Adsorbed layer on the centred rectangular lattice, with V₁, V₂, V₃ and W

The infinite centred rectangular lattice consists of the integer points (x, y) with x + y even, with metric R² = x² + 2y². Each site has an occupation n = 0 or 1, and H = Σ V nᵢnⱼ + Σ W nᵢnⱼnₖ, counting each pair once, with couplings labelled by symmetry class. The particles model adatoms on the long-bridge sites of a bcc(110) face, ignoring any lower symmetry of the substrate. W acts on every image of the triangle (0,0), (2,0), (1,1) (2 per site).

class | R² | example | pairs per site
1 | 3 | (0,0) to (1,1) | 2
2 | 4 | (0,0) to (2,0) | 1
3 | 8 | (0,0) to (0,2) | 1

Bound the least energy per site E₀ at each coverage θ from 0 to 1, for (V₁, V₂, V₃, W) = (4, 3, 1, 1), (5, 1, 3, −1), (5, 2, 2, 3), (5, 4, 2, 2), (5, 3, 3, 1), (6, 1, 2, 1), (4, 1, 3, 1), (12, 8, 5, −2), (20, −2, 17, 8) and (20, 6, 12, −9).

With spatial averages θ = ⟨n⟩, P = ⟨nᵢnⱼ⟩ and T = ⟨nᵢnⱼnₖ⟩, the energy per site is E = 2V₁P₁ + V₂P₂ + V₃P₃ + 2WT. An inequality that holds in every state of a small cluster can be averaged over all the cluster's symmetry images. That makes it a linear constraint on these moments in any configuration, periodic or not. Below, a, b, c, … are the values on a cluster's sites, in order, and brackets give the classes of their pairs. Coexisting domains of two structures attain the chord between their points (θ, E). Kanamori's method proves a chord to be E₀ by writing E minus the chord as a sum of nonnegative terms.

For (4, 3, 1, 1), E = 8P₁ + 3P₂ + P₃ + 2T. A search of periodic cells suggests these structures, with moments (θ, P₁, P₂, P₃, T):
I: the empty lattice; (0, 0, 0, 0, 0); E = 0
II: particles only at (0,0), with periods (2,2), (2,−2) (4-site cell); (1/4, 0, 0, 0, 0); E = 0
III: particles only where x ≡ 0 mod 3 (3-site cell); (1/3, 0, 0, 1/3, 0); E = 1/3
IV: particles only where x ≡ 0 mod 2 (2-site cell); (1/2, 0, 1/2, 1/2, 0); E = 2
V: vacancies only where x ≡ 0 mod 3 (3-site cell); (2/3, 1/3, 1/3, 2/3, 0); E = 13/3
VI: vacancies only at (0,0), with periods (2,2), (2,−2) (4-site cell); (3/4, 1/2, 1/2, 1/2, 1/4); E = 13/2
VII: the full lattice; (1, 1, 1, 1, 1); E = 14

Chord I–II is exact, as E = 8P₁ + 3P₂ + P₃ + 2T ≥ 0.
On the rhombus a (1,−1), b (0,0), c (2,0), d (1,1) [ab, ac, bd, cd in class 1; bc in 2; ad in 3], the integer N = a+b+c+d has ⟨N⟩ = 4θ and ⟨N²⟩ = 4θ + 8P₁ + 2P₂ + 2P₃, so (N−1)(N−2) ≥ 0 gives L₁ = 1 − 4θ + 4P₁ + P₂ + P₃ ≥ 0.
Chord II–III is exact, as E − (4θ − 1) = L₁ + 4P₁ + 2P₂ + 2T ≥ 0.
On the triangle a (0,0), b (2,0), c (1,1) [ac, bc in 1; ab in 2], (a+b+c−1)(a+b+c−2) ≥ 0 gives L₂ = 1 − 3θ + 2P₁ + P₂ ≥ 0.
Chord III–IV is exact, as E − (10θ − 3) = L₁ + 2L₂ + 2T ≥ 0.
On the sites of L₁, N = a+b+c+d has ⟨N⟩ = 4θ and ⟨N²⟩ = 4θ + 8P₁ + 2P₂ + 2P₃, so (N−2)(N−3) ≥ 0 gives L₃ = 3 − 8θ + 4P₁ + P₂ + P₃ ≥ 0.
Chord IV–V is exact, as E − (14θ − 5) = 2L₂ + L₃ + 2T ≥ 0.
On (0,0), (2,0) [in class 2], L₄ = ⟨(1−a)(1−b)⟩ = 1 − 2θ + P₂ ≥ 0.
On (0,0), (1,1) [in class 1], L₅ = ⟨(1−a)(1−b)⟩ = 1 − 2θ + P₁ ≥ 0.
On (0,0), (2,0), (1,1) [ac, bc in class 1; abc in T], L₆ = ⟨c(1−a)(1−b)⟩ = θ − 2P₁ + T ≥ 0.
Chord V–VI is exact, as E − (26θ − 13) = L₃ + 2L₄ + 8L₅ + 2L₆ ≥ 0.
On (0,0), (0,2) [in class 3], L₇ = ⟨(1−a)(1−b)⟩ = 1 − 2θ + P₃ ≥ 0.
Chord VI–VII is exact, as E − (30θ − 16) = 3L₄ + 12L₅ + 2L₆ + L₇ ≥ 0.

So at chemical potential μ the ground state has θ = 1/4 for 0 < μ < 4, θ = 1/3 for 4 < μ < 10, θ = 1/2 for 10 < μ < 14, θ = 2/3 for 14 < μ < 26 and θ = 3/4 for 26 < μ < 30. A linear program at fixed θ also bounds E₀, starting from the range that the one-site moment leaves each term alone (Fréchet's inequalities). The table gives its bound at the θ of II, III, IV, V and VI as larger clusters are admitted, and the worst gap there, relative to the 43/27 by which V beats a random arrangement with the same θ, which has E = 160/27.

θ | 1/4 | 1/3 | 1/2 | 2/3 | 3/4 | gap
each term alone (Fréchet) | 0 | 0 | 0 | 4 | 13/2 | 126%
plus L on ≤ 3 sites | 0 | 0 | 3/2 | 4 | 13/2 | 31%
plus L on ≤ 4 sites | 0 | 1/3 | 2 | 13/3 | 13/2 | 0

For (5, 1, 3, −1), E = 10P₁ + P₂ + 3P₃ − 2T. The candidates are:
I: θ = 0, E = 0
II: θ = 1/4, E = 0
VIII: particles only where y ≡ 0 mod 3 (3-site cell); (1/3, 0, 1/3, 0, 0); E = 1/3
IV: θ = 1/2, E = 2
IX: vacancies only where y ≡ 0 mod 3 (3-site cell); (2/3, 1/3, 2/3, 1/3, 1/3); E = 13/3
VII: θ = 1, E = 12

On the sites of L₆, ⟨ac(1−b) + bc(1−a)⟩ = 2P₁ − 2T, so L₈ = P₁ − T ≥ 0.
Chord I–II is exact, as E = 2L₈ + 8P₁ + P₂ + 3P₃ ≥ 0.
Chord II–VIII is exact, as E − (4θ − 1) = L₁ + 2L₈ + 4P₁ + 2P₃ ≥ 0.
On (0,0), (1,1), (0,2) [ab, bc in 1; ac in 3], (a+b+c−1)(a+b+c−2) ≥ 0 gives L₉ = 1 − 3θ + 2P₁ + P₃ ≥ 0.
Chord VIII–IV is exact, as E − (10θ − 3) = L₁ + 2L₈ + 2L₉ ≥ 0.
Chord IV–IX is exact, as E − (14θ − 5) = L₃ + 2L₈ + 2L₉ ≥ 0.
On (0,0), (2,0), (1,1) [ac, bc in 1; ab in 2; abc in T], L₁₀ = ⟨(1−a)(1−b)(1−c)⟩ = 1 − 3θ + 2P₁ + P₂ − T ≥ 0.
Chord IX–VII is exact, as E − (23θ − 11) = 7L₅ + 3L₇ + L₈ + L₁₀ ≥ 0.
So θ = 1/4 for 0 < μ < 4, θ = 1/3 for 4 < μ < 10, θ = 1/2 for 10 < μ < 14 and θ = 2/3 for 14 < μ < 23.

For (5, 2, 2, 3), E = 10P₁ + 2P₂ + 2P₃ + 6T. The candidates are:
I: θ = 0, E = 0
II: θ = 1/4, E = 0
IV: θ = 1/2, E = 2
V: θ = 2/3, E = 16/3
VI: θ = 3/4, E = 17/2
VII: θ = 1, E = 20

Chord I–II is exact, as E = 10P₁ + 2P₂ + 2P₃ + 6T ≥ 0.
Chord II–IV is exact, as E − (8θ − 2) = 2L₁ + 2P₁ + 6T ≥ 0.
Chord IV–V is exact, as E − (20θ − 8) = 2L₃ + 2L₅ + 6T ≥ 0.
Chord V–VI is exact, as E − (38θ − 20) = 2L₃ + 14L₅ + 6L₆ ≥ 0.
Chord VI–VII is exact, as E − (46θ − 26) = 2L₄ + 22L₅ + 6L₆ + 2L₇ ≥ 0.
So θ = 1/4 for 0 < μ < 8, θ = 1/2 for 8 < μ < 20, θ = 2/3 for 20 < μ < 38 and θ = 3/4 for 38 < μ < 46. At θ = 2/3 the linear program's bound, with Fréchet's inequalities always kept, drops from 16/3 to 14/3 without L₃. No other single L matters there.

For (5, 4, 2, 2), E = 10P₁ + 4P₂ + 2P₃ + 4T. The candidates are:
I: θ = 0, E = 0
II: θ = 1/4, E = 0
III: θ = 1/3, E = 2/3
X: particles only where x − y ≡ 0 mod 4 (2-site cell); (1/2, 1/4, 0, 0, 0); E = 5/2
V: θ = 2/3, E = 6
VI: θ = 3/4, E = 9
VII: θ = 1, E = 20

Chord I–II is exact, as E = 10P₁ + 4P₂ + 2P₃ + 4T ≥ 0.
Chord II–III is exact, as E − (8θ − 2) = 2L₁ + 2P₁ + 2P₂ + 4T ≥ 0.
Chord III–X is exact, as E − (11θ − 3) = 2L₁ + L₂ + P₂ + 4T ≥ 0.
Chord X–V is exact, as E − (21θ − 8) = L₂ + 2L₃ + L₄ + 4T ≥ 0.
Chord V–VI is exact, as E − (36θ − 18) = 2L₃ + 2L₄ + 10L₅ + 4L₆ ≥ 0.
Chord VI–VII is exact, as E − (44θ − 24) = 4L₄ + 18L₅ + 4L₆ + 2L₇ ≥ 0.
So θ = 1/4 for 0 < μ < 8, θ = 1/3 for 8 < μ < 11, θ = 1/2 for 11 < μ < 21, θ = 2/3 for 21 < μ < 36 and θ = 3/4 for 36 < μ < 44. At θ = 2/3 the linear program's bound drops from 6 to 16/3 without L₃. No other single L matters there.

For (5, 3, 3, 1), E = 10P₁ + 3P₂ + 3P₃ + 2T. The candidates are:
I: θ = 0, E = 0
II: θ = 1/4, E = 0
X: θ = 1/2, E = 5/2
V: θ = 2/3, E = 19/3
VI: θ = 3/4, E = 17/2
VII: θ = 1, E = 18

Chord I–II is exact, as E = 10P₁ + 3P₂ + 3P₃ + 2T ≥ 0.
Chord II–X is exact, as E − (10θ − 5/2) = (5/2)L₁ + (1/2)P₂ + (1/2)P₃ + 2T ≥ 0.
Chord X–V is exact, as E − (23θ − 9) = 3L₃ + L₆ + T ≥ 0.
Chord V–VI is exact, as E − (26θ − 11) = 3L₃ + 2L₅ + 2L₆ ≥ 0.
Chord VI–VII is exact, as E − (38θ − 20) = 3L₄ + 14L₅ + 2L₆ + 3L₇ ≥ 0.
So θ = 1/4 for 0 < μ < 10, θ = 1/2 for 10 < μ < 23, θ = 2/3 for 23 < μ < 26 and θ = 3/4 for 26 < μ < 38.

For (6, 1, 2, 1), E = 12P₁ + P₂ + 2P₃ + 2T. The candidates are:
I: θ = 0, E = 0
II: θ = 1/4, E = 0
VIII: θ = 1/3, E = 1/3
IV: θ = 1/2, E = 3/2
V: θ = 2/3, E = 17/3
VI: θ = 3/4, E = 8
VII: θ = 1, E = 17

Chord I–II is exact, as E = 12P₁ + P₂ + 2P₃ + 2T ≥ 0.
Chord II–VIII is exact, as E − (4θ − 1) = L₁ + 8P₁ + P₃ + 2T ≥ 0.
Chord VIII–IV is exact, as E − (7θ − 2) = L₁ + L₉ + 6P₁ + 2T ≥ 0.
On the sites of L₁₀, ⟨a(1−b)(1−c) + b(1−a)(1−c)⟩ = 2θ − 2P₁ − 2P₂ + 2T, so L₁₁ = θ − P₁ − P₂ + T ≥ 0.
Chord IV–V is exact, as E − (25θ − 11) = 2L₃ + 5L₅ + L₁₁ + T ≥ 0.
Chord V–VI is exact, as E − (28θ − 13) = 2L₃ + L₄ + 6L₅ + 2L₁₁ ≥ 0.
Chord VI–VII is exact, as E − (36θ − 19) = 3L₄ + 14L₅ + 2L₇ + 2L₁₁ ≥ 0.
So θ = 1/4 for 0 < μ < 4, θ = 1/3 for 4 < μ < 7, θ = 1/2 for 7 < μ < 25, θ = 2/3 for 25 < μ < 28 and θ = 3/4 for 28 < μ < 36.

For (4, 1, 3, 1), E = 8P₁ + P₂ + 3P₃ + 2T. The candidates are:
I: θ = 0, E = 0
II: θ = 1/4, E = 0
VIII: θ = 1/3, E = 1/3
IV: θ = 1/2, E = 2
VI: θ = 3/4, E = 13/2
VII: θ = 1, E = 14

Chord I–II is exact, as E = 8P₁ + P₂ + 3P₃ + 2T ≥ 0.
Chord II–VIII is exact, as E − (4θ − 1) = L₁ + 4P₁ + 2P₃ + 2T ≥ 0.
Chord VIII–IV is exact, as E − (10θ − 3) = L₁ + 2L₉ + 2T ≥ 0.
On the rhombus a (1,−1), b (0,0), c (2,0), d (1,1) [bc in 2; ad in 3; abc, bcd in T], L₁₂ = ⟨abcd + (1−a)(1−c)(1−d) + c(1−a)(1−b)(1−d)⟩ = 1 − 2θ − P₂ + P₃ + 2T ≥ 0.
Chord IV–VI is exact, as E − (18θ − 7) = 2L₃ + L₁₂ ≥ 0.
Chord VI–VII is exact, as E − (30θ − 16) = 3L₄ + 10L₅ + 3L₇ + 2L₁₁ ≥ 0.
So θ = 1/4 for 0 < μ < 4, θ = 1/3 for 4 < μ < 10, θ = 1/2 for 10 < μ < 18 and θ = 3/4 for 18 < μ < 30.

For (12, 8, 5, −2), E = 24P₁ + 8P₂ + 5P₃ − 4T. The candidates are:
I: θ = 0, E = 0
II: θ = 1/4, E = 0
III: θ = 1/3, E = 5/3
X: θ = 1/2, E = 6
VI: θ = 3/4, E = 35/2
VII: θ = 1, E = 33

Chord I–II is exact, as E = 4L₈ + 20P₁ + 8P₂ + 5P₃ ≥ 0.
Chord II–III is exact, as E − (20θ − 5) = 5L₁ + 4L₈ + 3P₂ ≥ 0.
On the rhombus a (1,−1), b (0,0), c (2,0), d (1,1) [ab, ac, bd, cd in 1; bc in 2; ad in 3; abc, bcd in T], L₁₃ = ⟨abd + acd(1−b) + (1−a)(1−b)(1−c)(1−d)⟩ = 1 − 4θ + 4P₁ + P₂ + P₃ − 2T ≥ 0.
Chord III–X is exact, as E − (26θ − 7) = 3L₁ + 2L₂ + 2L₁₃ + P₂ ≥ 0.
Chord X–VI is exact, as E − (46θ − 17) = 4L₃ + L₇ + 4L₁₀ ≥ 0.
Chord VI–VII is exact, as E − (62θ − 29) = 4L₄ + 16L₅ + 5L₇ + 4L₁₀ ≥ 0.
So θ = 1/4 for 0 < μ < 20, θ = 1/3 for 20 < μ < 26, θ = 1/2 for 26 < μ < 46 and θ = 3/4 for 46 < μ < 62.

For (20, −2, 17, 8), E = 40P₁ − 2P₂ + 17P₃ + 16T. The candidates are:
I: θ = 0, E = 0
VIII: θ = 1/3, E = −2/3
IV: θ = 1/2, E = 15/2
IX: θ = 2/3, E = 23
VI: θ = 3/4, E = 63/2
VII: θ = 1, E = 71

Chord I–VIII is exact, as E + 2θ = 2L₁₁ + 42P₁ + 17P₃ + 14T ≥ 0.
Chord VIII–IV is exact, as E − (49θ − 17) = (15/2)L₁ + 3L₈ + (19/2)L₁₂ + 7P₁ ≥ 0.
Chord IV–IX is exact, as E − (93θ − 39) = (15/2)L₃ + 7L₅ + 3L₈ + (19/2)L₁₂ ≥ 0.
Chord IX–VI is exact, as E − (102θ − 45) = 6L₃ + 16L₅ + 3L₇ + 8L₁₂ ≥ 0.
Chord VI–VII is exact, as E − (158θ − 87) = 70L₅ + 14L₆ + 17L₇ + 2L₁₁ ≥ 0.
So θ = 1/3 for −2 < μ < 49, θ = 1/2 for 49 < μ < 93, θ = 2/3 for 93 < μ < 102 and θ = 3/4 for 102 < μ < 158.

For (20, 6, 12, −9), E = 40P₁ + 6P₂ + 12P₃ − 18T. The candidates are:
I: θ = 0, E = 0
II: θ = 1/4, E = 0
VIII: θ = 1/3, E = 2
XI: particles only where y ≡ 0, 1 mod 4 (4-site cell); (1/2, 1/4, 1/2, 0, 1/4); E = 17/2
IX: θ = 2/3, E = 46/3
VII: θ = 1, E = 40

Chord I–II is exact, as E = 18L₈ + 22P₁ + 6P₂ + 12P₃ ≥ 0.
Chord II–VIII is exact, as E − (24θ − 6) = 5L₁ + 16L₈ + L₁₃ + 6P₃ ≥ 0.
Chord VIII–XI is exact, as E − (39θ − 11) = 6L₈ + (5/2)L₁₂ + (17/2)L₁₃ + P₃ ≥ 0.
Chord XI–IX is exact, as E − (41θ − 12) = L₇ + 6L₈ + (5/2)L₁₂ + (17/2)L₁₃ ≥ 0.
Chord IX–VII is exact, as E − (74θ − 34) = 16L₅ + 12L₇ + 12L₈ + 6L₁₀ ≥ 0.
So θ = 1/4 for 0 < μ < 24, θ = 1/3 for 24 < μ < 39, θ = 1/2 for 39 < μ < 41 and θ = 2/3 for 41 < μ < 74.

The searches whose results were kept took 0.5 s.